Order of two Bloch levels at Γ in a face-centred cubic lattice with space group F4̄3m

A particle in the infinite continuum has H = −∇² + V, with

V = −2.5 C₁ − 0.6 C₂ + C₃
C₁ = cos x cos y cos z
C₂ = cos 2x + cos 2y + cos 2z
C₃ = sin 3x sin y sin z + cyclic

Lengths are in units of a/2π and energies of (2πħ/a)²/2m, for a cube of side a. Reciprocal vectors G = (h, j, l) have integer entries that are all even or all odd, and |G|² = h² + j² + l².

At Bloch vector k = (0, 0, 0), sector A is even under (x, y, z) → (y, x, z) and (−y, −z, x). Sector B is even under (x, −y, −z), and odd under (z, y, x). Bound their lowest levels, E_A and E_B, and Δ = E_B − E_A. “+ cyclic” adds the two images, under x → y → z → x, of all the terms before it in its sum.

Bounds are rounded outwards (lower ones down, upper ones up). Percentages, and bounds on Δ for this V, come from the printed numbers.

Term by term V ≥ −(2.5×1 + 0.6×3 + 1×3) = −7.3, and subdividing the cell proves V ≥ v = −4.31.

Sector A has symmetrized waves of kinetic energy 0, 3, 3, …, of which nine are needed.

function | kinetic energy t | mean square
f₁ = 1 | 0 | 1
f₂ = cos x cos y cos z | 3 | 1/8
f₃ = cos 2x + cos 2y + cos 2z | 4 | 3/2
f₄ = cos(2x + 2y) + cos(2x − 2y) + cyclic | 8 | 3
f₅ = cos 3x cos y cos z + cyclic | 11 | 3/8
f₆ = sin 3x sin y sin z + cyclic | 11 | 3/8
f₇ = cos 2x cos 2y cos 2z | 12 | 1/8
f₈ = sin 2x sin 2y sin 2z | 12 | 1/8
f₉ = sin 4x sin 2y sin 2z + cyclic | 24 | 3/8

C₁f₁ = f₂
C₂f₁ = f₃
C₃f₁ = f₆
Vf₁ = −2.5 f₂ − 0.6 f₃ + f₆
C₁f₂ = (1/8) f₁ + (1/8) f₃ + (1/16) f₄ + (1/8) f₇
C₂f₂ = (3/2) f₂ + (1/2) f₅
C₃f₂ = (3/8) f₈ + (1/8) f₉
Vf₂ = −0.3125 f₁ − 0.9 f₂ − 0.3125 f₃ − 0.15625 f₄ − 0.3 f₅ − 0.3125 f₇ + 0.375 f₈ + 0.125 f₉

So f₁ has energy θ = 0, and squared couplings (after normalization) w₂ = 2.5²/8 = 0.78125, w₃ = 0.6²×(3/2) = 0.54 and w₆ = 1²×(3/8) = 0.375. Orthogonal to f₁ and f₂, H ≥ t + v ≥ 3 − 4.31 = −1.31. So E = −1.5 is a lower bound if the Schur complement of H − E on f₁ and f₂ is nonnegative. Each other function lowers that by at most the product of its couplings over t + v − E, which leaves [[a, b], [b, c]], with
a = 1.5 − 0.54/1.19 − 0.375/8.19 ≥ 1
c = 0.45 − (75/512)/1.19 − (75/1024)/5.19 − 0.03375/8.19 − (61/2048)/9.19 − (3/512)/21.19 ≥ 0.305
|b| = |−0.3125 − 0.28125/1.19| ≤ 0.549
As a > 0 and ac ≥ b², E_A ≥ −1.5. From above, f₁ + u f₂ has energy (−0.625 u + 0.2625 u²)/(1 + 0.125 u²), and u = 1 gives E_A ≤ −0.32.

Sector B starts at t = 4, 8, 11, …, of which 15 are needed.

function | t | mean square
g₁ = cos 2x − cos 2z | 4 | 1
g₂ = cos 2x cos 2y − cos 2y cos 2z | 8 | 1/2
g₃ = cos 3x cos y cos z − cos x cos y cos 3z | 11 | 1/4
g₄ = sin 3x sin y sin z − sin x sin y sin 3z | 11 | 1/4
g₅ = cos 4x − cos 4z | 16 | 1
g₆ = cos 3x cos 3y cos z − cos x cos 3y cos 3z | 19 | 1/4
g₇ = sin 3x sin 3y sin z − sin x sin 3y sin 3z | 19 | 1/4
g₈ = cos 4x cos 2y − cos 2y cos 4z | 20 | 1/2
g₉ = cos 4x cos 2z − cos 2x cos 4z | 20 | 1/2
g₁₀ = cos 4x cos 2y cos 2z − cos 2x cos 2y cos 4z | 24 | 1/4
g₁₁ = sin 4x sin 2y sin 2z − sin 2x sin 2y sin 4z | 24 | 1/4
g₁₂ = cos 5x cos y cos z − cos x cos y cos 5z | 27 | 1/4
g₁₃ = sin 5x sin y sin z − sin x sin y sin 5z | 27 | 1/4
g₁₄ = sin 4x sin 4y sin 2z − sin 2x sin 4y sin 4z | 36 | 1/4
g₁₅ = sin 6x sin 2y sin 2z − sin 2x sin 2y sin 6z | 44 | 1/4

C₁g₁ = (1/2) g₃
C₂g₁ = g₂ + (1/2) g₅
C₃g₁ = (1/2) g₄ + (1/2) g₇ + (1/2) g₁₃
Vg₁ = −0.6 g₂ − 1.25 g₃ + 0.5 g₄ − 0.3 g₅ + 0.5 g₇ + 0.5 g₁₃
C₁g₃ = (1/8) g₁ + (1/8) g₂ + (1/8) g₅ + (1/8) g₈ + (1/8) g₉ + (1/8) g₁₀
C₂g₃ = g₃ + (1/2) g₆ + (1/2) g₁₂
C₃g₃ = (3/8) g₁₁ + (1/8) g₁₄ + (1/8) g₁₅
Vg₃ = −0.3125 g₁ − 0.3125 g₂ − 0.6 g₃ − 0.3125 g₅ − 0.3 g₆ − 0.3125 g₈ − 0.3125 g₉ − 0.3125 g₁₀ + 0.375 g₁₁ − 0.3 g₁₂ + 0.125 g₁₄ + 0.125 g₁₅

Here θ = 4, and w₂ = 0.6²/2 = 0.18, w₃ = 1.25²/4 = 0.390625, w₄ = 0.5²/4 = 0.0625, w₅ = 0.3² = 0.09, w₇ = 0.5²/4 = 0.0625 and w₁₃ = 0.5²/4 = 0.0625. Keeping g₁ and g₃, with E = 3.301 below 8 − 4.31:
a = 0.699 − 0.18/0.389 − 0.0625/3.389 − 0.09/8.389 − 0.0625/11.389 − 0.0625/19.389 ≥ 0.1983
c = 1.77475 − (25/512)/0.389 − (25/256)/8.389 − 0.0225/11.389 − (25/256)/12.389 − (61/1024)/16.389 − 0.0225/19.389 − (1/256)/28.389 − (1/256)/36.389 ≥ 1.6226
|b| = |−0.3125 − 0.09375/0.389 − 0.09375/8.389| ≤ 0.5647
As a > 0 and ac ≥ b², E_B ≥ 3.301. From above, g₁ + u g₃ has energy (4 − 0.625 u + 2.6 u²)/(1 + 0.25 u²), and u = 0.19 gives E_B ≤ 3.940.

So far 3.621 ≤ Δ ≤ 5.44, which already puts A lower. Now let P project on a sector's n functions of least kinetic energy, listed above or not. Ritz's upper bound ignores the rest. Schur's lower bound keeps the couplings to them, but lowers V to −4.31 among them. Aronszajn's lowers W = V + 4.31 ≥ 0 to WP(PWP)⁻¹PW, and also bounds the second level, which Temple's inequality needs.

sector | n | Ritz (upper) | Schur | Aronszajn | Temple | (upper − best lower)/splitting | time
A | 1 | 0.00 | −1.85 | −1.66 | no bound | 37% | 7 ms
A | 3 | −0.32 | −1.52 | −1.21 | −1.75 | 20% | 4 ms
A | 7 | −0.6433 | −0.6534 | −0.6529 | −0.6839 | 0.21% | 5 ms
A | 19 | −0.650568 | −0.650604 | −0.650604 | −0.651007 | 0.00080% | 5 ms
B | 1 | 4.00 | 3.33 | 3.37 | −0.83 | 14% | 4 ms
B | 4 | 3.879 | 3.850 | 3.851 | 3.808 | 0.62% | 4 ms
B | 10 | 3.8622 | 3.8585 | 3.8585 | 3.8457 | 0.082% | 5 ms
B | 24 | 3.859265 | 3.859249 | 3.859249 | 3.859129 | 0.00035% | 7 ms

Hence 4.509817 ≤ Δ ≤ 4.509869, and A is lower. Among all the levels at this k (uncertified), E_A is band 1 and E_B is shared by bands 10 and 11.

First-order perturbation theory gives Δ = 4. Second order gives 0 − 0.78125/3 − 0.54/4 − 0.375/11 ≈ −0.430 for A, which is provably too high, by about 4.9% of |Δ|. For B it gives 4 − 0.18/4 − 0.453125/7 − 0.09/12 − 0.0625/15 − 0.0625/23 ≈ 3.876, which is provably too high, by about 0.37% of |Δ|.

With λV in place of V, the two unrounded second-order sums predict Δ ≈ 4 + 0.3054 λ².

λ | predicted | certified Δ
−1 | 4.31 | [4.20, 4.21]
0.25 | 4.02 | [4.02, 4.03]
0.5 | 4.08 | [4.10, 4.11]
1 | 4.31 | [4.50, 4.51]
2 | 5.22 | [6.14, 6.15]
4 | 8.89 | [9.72, 9.73]